Casimir bounds for Cr₈Ni as a ring of 9

Sites 1…8 are Cr³⁺ (s = 3/2); site 9 is Ni²⁺ (s = 1). H = Σ J Sᵢ·Sⱼ over 9 bonds (model values, cm⁻¹):
J = 48 on 1–9, 8–9
J = 12 on 1–2, 2–3, 3–4, 4–5, 5–6, 6–7, 7–8
Bound E₀, the lowest of its 196,608 energies, by splitting H into solvable pieces.

Bounds are rounded outwards (lower ones down, upper ones up). Gaps, the slack and its shares come from the printed numbers.

If H is a sum of pieces, E₀ is at least the sum of their lowest eigenvalues. S(A) sums the spins on the sites A, so S(A)² = Σ s(s+1) + 2Σ Sᵢ·Sⱼ. Two such spins of sizes a and b, coupled to c (written a ⊗ b → c), have S(A)·S(B) = [c(c+1) − a(a+1) − b(b+1)]/2. Images are under (1 8)(2 7)(3 6)(4 5).

Minimizing each bond, E₀ ≥ −7×12×(3/2)×(3/2 + 1) − 2×48×1×(3/2 + 1) = −555. That would need S₂·S(1,3) = −2×3.75 = −7.5, below its minimum −6.

A star is a site with some of its neighbours. A linear program shares the couplings among stars:
  6 S₁·S(2,9) ≥ −6×(3/2)×(5/2 + 1) = −31.5; likewise S₈·S(7,9)
  6 S₂·S(1,3) ≥ −6×(3/2)×(3 + 1) = −36; likewise S₇·S(6,8)
  6 S₃·S(2,4) ≥ −6×(3/2)×(3 + 1) = −36; likewise S₆·S(5,7)
  6 S₄·S(3,5) ≥ −6×(3/2)×(3 + 1) = −36; likewise S₅·S(4,6)
  42 S₉·S(1,8) ≥ −42×1×(3 + 1) = −168
Pairs in several pieces get their full J: 2×6 = 12 on 1–2, 2–3, 3–4, 4–5; 42 + 6 = 48 on 1–9 (and pairs equivalent by symmetry). So E₀ ≥ −2×31.5 − 2×36 − 2×36 − 2×36 − 168 = −447.

S(A)², S(B)² and S(A)·S(B) commute, so mixed pieces are solvable too, bonded or not:
  3.75 S₁·S(2,9) ≥ −3.75×(3/2)×(5/2 + 1) = −19.6875; likewise S₈·S(7,9)
  −3 S₁·S(3,8) + 0.75 S(3,8)² is least at 3/2 ⊗ 3 → 9/2: −3×4.5 + 0.75×12 = −4.5 [2 images]
  6 S₂·S(1,3) + 1.5 S(1,3)² is least at 3/2 ⊗ 3 → 3/2: 6×(−6) + 1.5×12 = −18 [2 images]
  6 S₃·S(2,4) + 1.5 S(2,4)² is least at 3/2 ⊗ 3 → 3/2: 6×(−6) + 1.5×12 = −18 [2 images]
  −1.5 S₃·S(7,8) + 1.125 S(7,8)² is least at 3/2 ⊗ 1 → 5/2: −1.5×1.5 + 1.125×2 = 0 [2 images]
  −3 S₄·S(2,6) + 0.75 S(2,6)² is least at 3/2 ⊗ 3 → 9/2: −3×4.5 + 0.75×12 = −4.5 [2 images]
  6 S₄·S(3,5) + 1.5 S(3,5)² is least at 3/2 ⊗ 3 → 3/2: 6×(−6) + 1.5×12 = −18 [2 images]
  44.25 S₉·S(1,8) + 3 S(1,8)² is least at 1 ⊗ 3 → 2: 44.25×(−4) + 3×12 = −141
Pairs in several pieces get their full J: 6 + 3.75 + 2.25 = 12 on 1–2; 3 − 3 = 0 on 1–3, 2–4, 3–5; 1.5 − 1.5 = 0 on 1–6, 2–6; 6 − 2×3 = 0 on 1–8; 44.25 + 3.75 = 48 on 1–9; 2×6 = 12 on 2–3, 3–4, 4–5 (and pairs equivalent by symmetry). Subtract the squares' s(s+1) terms, 34.5×3.75 = 129.375. So E₀ ≥ −2×19.6875 − 2×4.5 − 2×18 − 2×18 − 2×4.5 − 2×18 − 141 − 129.375 = −435.75.

Any state's mean energy bounds E₀ from above. A collinear state with 2, 4, 6, 9 down frustrates 7–8 and gives −2×72 − 6×27 + 27 = −279. In a coupled state Sᵢ acts as gᵢS(A) (projection theorem), with g = 1 at first. Joining A to B adds the energy K times the product S(A)·S(B), where K = Σ J gᵢgⱼ over the bonds between them:
  Align S(1,8) to 3: g = 1/2.
  Align S(2,4) to 3: g = 1/2.
  Align S(5,7) to 3: g = 1/2.
  S(5,7) with S₆, 3 ⊗ 3/2 → 3/2: product (3.75 − 12 − 3.75)/2 = −6, K = 2×12×(1/2) = 12, energy −72; g scales by (12 − 6)/3.75 = 8/5 and −3/5.
  S(1,8) with S₉, 3 ⊗ 1 → 2: product (6 − 12 − 2)/2 = −4, K = 2×48×(1/2) = 48, energy −192; g scales by (12 − 4)/6 = 4/3 and −1/3.
  S(2,4) with S₃, 3 ⊗ 3/2 → 3/2: product (3.75 − 12 − 3.75)/2 = −6, K = 2×12×(1/2) = 12, energy −72; g scales by (12 − 6)/3.75 = 8/5 and −3/5.
  S(2,3,4) with S(5,6,7), 3/2 ⊗ 3/2 → 2: product (6 − 3.75 − 3.75)/2 = −0.75, K = 12×(4/5)×(4/5) = 7.68, energy −5.76; g scales by 1/2 and 1/2.
  S(1,8,9) with S(2…7), 2 ⊗ 2 → 0: product (0 − 6 − 6)/2 = −6, K = 2×12×(2/5)×(2/3) = 6.4, energy −38.4.
So E₀ ≤ −2×72 − 192 − 5.76 − 38.4 = −380.16, with S = 0.

method | certified E₀ | relative gap to −415.23
9 bonds | ≥ −555.00 | 34%
+ 9 stars | ≥ −447.00 | 7.7%
15 pieces as above | ≥ −435.75 | 4.9%
best mixed pieces found (0.8 s) | ≥ −434.93 | 4.7%
SDP, ⟨O†O⟩ ≥ 0 for O linear in the spins (20 moments, <0.1 s) | ≥ −549.38 | 32%
SDP, O quadratic (366 moments, 0.6 s) | ≥ −419.26 | 0.97%
collinear | ≤ −279.00 | 33%
coupled | ≤ −380.16 | 8.4%
matrix-product state (44 multiplets kept, S = 0, 1 s) | ≤ −415.23 | 0

Uncertified ⟨Sᵢ·Sⱼ⟩, averaged over images, in the matrix-product state (coupled state in brackets): −2.81 (−1.60) on 1–2, −1.95 (−2.00) on 1–9, −2.47 (−3.00) on 2–3, −3.00 (−3.00) on 3–4, −2.42 (−0.48) on 4–5. The last split's slack, −415.23 + 435.75 = 20.52, divides among its pieces by how far their means in that state (from unrounded correlations) exceed their minima:
piece | mean | minimum | share with images
3.75 S₁·S(2,9) | −17.85 | −19.6875 | 18%
6 S₂·S(1,3) + 1.5 S(1,3)² | −16.58 | −18 | 14%
−3 S₄·S(2,6) + 0.75 S(2,6)² | −3.17 | −4.5 | 13%
44.25 S₉·S(1,8) + 3 S(1,8)² | −138.4 | −141 | 13%
−1.5 S₃·S(7,8) + 1.125 S(7,8)² | 1.26 | 0 | 12%
−3 S₁·S(3,8) + 0.75 S(3,8)² | −3.34 | −4.5 | 11%
6 S₄·S(3,5) + 1.5 S(3,5)² | −16.95 | −18 | 10%
6 S₃·S(2,4) + 1.5 S(2,4)² | −17.13 | −18 | 8%
Rounding makes the shares total 99%.